Is there a gap in a qutrit chain with the move 11 ↔ 20?

Each site of an infinite chain has the states |0⟩, |1⟩, |2⟩, and H = Σhᵢ, where hᵢ acts on 2 consecutive sites as P₁ + (1/2)P₂, with orthogonal projectors on
P₁: |11⟩ − |20⟩
P₂: the span of |12⟩, |22⟩
Bound Δ, the infimum of the positive spectrum over all finite defects and domain walls between zero-energy states.

All bounds are rounded outwards (lower ones down, upper ones up). The percentage width comes from the printed bounds.

The moves conserve the count N(1) + 2N(2). Up to period 3, the repeating patterns on which no term acts are 0, 01, 001 and 021.

Upper bounds. H maps a finite defect in such patterns only to other shapes and positions of it, and any positive level among these is at least Δ. A search of thousands of defects for low levels gave these examples:
- …000 2 000… and …000 11 000… form a closed class, which stays in place. On it 2H = [[1,−1], [−1,1]]. Here there is 1 zero mode, and the next level is 1.
- …000 22 000… and …000 211 000… form a closed class, which stays in place. On it 2H = [[2,−1], [−1,1]]. Here the lowest level is (3 − √5)/4 ≤ 0.1910.
- …000 12 000…, …000 111 000… and …000 201 000… form a closed class, which stays in place. On it 2H = [[2,−1,0], [−1,2,−1], [0,−1,1]]. Here the lowest level is at most 0.0990312, a root of 8x³ − 20x² + 12x − 1.

On 3 sites, h₁+h₂ splits the strings on which it acts into connected classes:
011 020 (and 1 more with this spectrum): [[1,−1], [−1,1]]/2, eigenvalues 0, 1
012 (and 4 more with this spectrum): 1/2
111 120 201: [[2,−1,−1], [−1,2,0], [−1,0,1]]/2, characteristic polynomial 8x³ − 20x² + 12x − 1, eigenvalues 0.0990, 0.777, 1.62
112 202 (and 1 more with this spectrum): [[2,−1], [−1,1]]/2, characteristic polynomial 4x² − 6x + 1, eigenvalues (3 − √5)/4, (3 + √5)/4
122 (and 1 more with this spectrum): 1

Lower bounds. Let εₘ be the least nonzero level of m consecutive terms with open ends. Terms more than 1 apart commute, so their products are ≥ 0, and ‖h‖ ≤ 1. Squaring the block and adding its translates, as Knabe did, then gives Δ ≥ (mεₘ − 1)/(m − 1), which no length below makes positive. Gosset and Mozgunov's weights j(m + 1 − j) on the terms give (ε₇ − 1/12) at m = 7. More flexibly, a semidefinite program makes Σᵢⱼhᵢhⱼ/(m − |i − j|) − γΣhᵢ/m + Y⊗1 − 1⊗Y ≥ 0 on the block, where Y acts on the excited states of m − 1 terms, within each class of strings that they connect. Over all translates Y cancels and only distant products are missing, so H² ≥ γH and Δ ≥ γ.
m | largest matrix | εₘ ≥ | in the class of | Gosset–Mozgunov | unknowns in Y | γ | seconds
2 | 3 | 0.0990 | 111 | none | 3 | fails (≈ −0.47) | 0.01
3 | 5 | 0.0990 | 0111 | none | 21 | 0.0990311 | 0.09
4 | 8 | 0.0990 | 00111 | none | – | not run | 0.03
5 | 13 | 0.0990 | 000111 | none | – | not run | 0.1
6 | 21 | 0.0990 | 0000111 | none | – | not run | 0.3
7 | 34 | 0.0990 | 00000111 | 0.0156 | – | not run | 0.6

What mattered at m = 3. Each version of that inequality is limited by a worst block state (uncertified), whose products at distance 0, 1, … add up to about the best γ, in units of its energy. With Y = 0 it has 29, 50, 21% of its energy on successive terms (averaged over degenerate states), whereas Y forces equal shares.
version | % of its energy in the leading parts of h | products by distance | γ
Y = 0 | P₁: 56, P₂: 44 | 0.782, −1.011, ≈0 | none
no products beyond distance 1 | P₂: 73, P₁: 27 | 0.6358, −0.5426 | 0.0931
full | P₂: 54, P₁: 46 | 0.7284, −0.6294, ≈0 | 0.0990311

So 0.0990311 ≤ Δ ≤ 0.0990312, a width of under 0.001% of the upper bound.